Extinction rate of an epidemic with a latent stage

Each site of an infinite chain is empty (0) or holds a particle (exposed, E, or infectious, I). Strings of adjacent sites change as follows:
I → 0 at rate 1
E → I at rate 0.5
I0 → IE and 0I → EI at rate 0.75 each
E0 → 0E and 0E → E0 at rate 1 each
II → 00 at rate 0.75
Bound the gap α above the empty state: the supremum of the rates at which the mean particle number decays exponentially from every finite start.

Bounds are rounded outwards (lower ones down, upper ones up). The percentage width comes from the printed bounds.

Let [w] count the occurrences of a pattern w, with * for any site, and let a prime denote the expected rate of change. Empty sites can be eliminated, as in [E0] = [E] − [EE] − [EI]. Then
[E]′ = −0.5[E] + 1.5[I] − 0.75[EI] − 0.75[IE] − 1.5[II]
[I]′ = 0.5[E] − [I] − 1.5[II]
[EE]′ = −3[EE] + 2[E*E] + 0.75[E*I] + 0.25[EEI] − 2[EIE] − 0.75[EII] + 0.75[I*E] + 0.25[IEE] − 0.75[IIE]
[EI]′ = 0.75[I] + 0.5[EE] − 3.25[EI] − 0.75[II] + [E*I] − 1.75[EII] + 0.75[I*I] + 0.25[IEI] − 0.75[III]
[IE]′ = 0.75[I] + 0.5[EE] − 3.25[IE] − 0.75[II] + [I*E] + 0.75[I*I] + 0.25[IEI] − 1.75[IIE] − 0.75[III]
[II]′ = 0.5[EI] + 0.5[IE] − 2.75[II] − 1.5[III]

Lower bounds. These equations need not close. It is enough to find a combination F, at least a multiple of the particle number, with F′ ≤ −γF in every finite configuration; then α ≥ γ.
- F = 23[E] + 30[I] has F′ = 3.5[E] + 4.5[I] − 17.25[EI] − 17.25[IE] − 79.5[II]. On the configurations E, I, EE, EI, IE, II, −F′/F is −0.15, −0.15, −0.15, 0.17, 0.17, 1.18. In general −F′ + 0.16F = 0.18[E] + 0.3[I] + 17.25[EI] + 17.25[IE] + 79.5[II] ≥ 0, which does not show decay.
- F = 49[E] + 50[I] − 5[EE] − 16[EI] − 16[IE] − 29[II] = 44[E] + 21[I] + 5[0E] + 18[0I] + 2[EI] + 11[I0] has F′ = 0.5[E] − 0.5[I] − [EE] + 0.75[EI] + 0.75[IE] − 44.75[II] − 10[E*E] − 19.75[E*I] − 1.25[EEI] + 10[EIE] + 31.75[EII] − 19.75[I*E] − 24[I*I] − 1.25[IEE] − 8[IEI] + 31.75[IIE] + 67.5[III]. On the configurations E, I, EE, EI, IE, II, −F′/F is −0.01, 0.01, 0, −0.01, −0.01, 0.64. In general −F′ + 0.02F = 0.32[I] + 0.59[0I] + 1.86[EE] + 0.59[I0] + 1.85[II] + 0.48[0E0] + 31.5[0II] + 10[E0E] + 19.75[E0I] + 9.52[EEE] + 20.52[EEI] + 19.5[EII] + 19.75[I0E] + 24[I0I] + 20.52[IEE] + 31.52[IEI] + 12[II0] ≥ 0, which does not show decay.

Upper bounds. Ending the process once its particles span more than 2 sites only speeds the decay. The shapes E, I, EE, EI, IE, II then have the generator G = [[−0.5,0.5,0,0,0,0], [0,−2.5,0,0.75,0.75,0], [0,0,−3,0.5,0.5,0], [1,0,0,−3.25,0,0.5], [1,0,0,0,−3.25,0.5], [0,2,0,0,0,−4.25]]. The vector f = (46, 12, 6, 17, 17, 6) has −Gf = (17, 4.5, 1, 6.25, 6.25, 1.5) ≤ 0.375f, so α ≤ 0.375. Widths 1, 2, 3, 5, 7 with f optimized give 0.500, 0.370, 0.302, 0.224, 0.173 (the last in 2 s).

An F with F′ ≥ −γF likewise gives α ≤ γ. Linear programs over the patterns up to each length, verified in integers, give:
length | α ≥ | α ≤ | seconds
1 | fails (≈ −0.15) | 2.50 | 0.2
2 | fails (≈ −0.0057) | 0.396 | 0.2
3 | 0.0374 | 0.261 | 0.2
4 | 0.0552 | 0.192 | 0.7
5 | 0.0644 | 0.156 | 8

So 0.0644 ≤ α ≤ 0.156, a width of 59% of the upper bound. Of the lengths tried, 3 is the first to prove exponential extinction.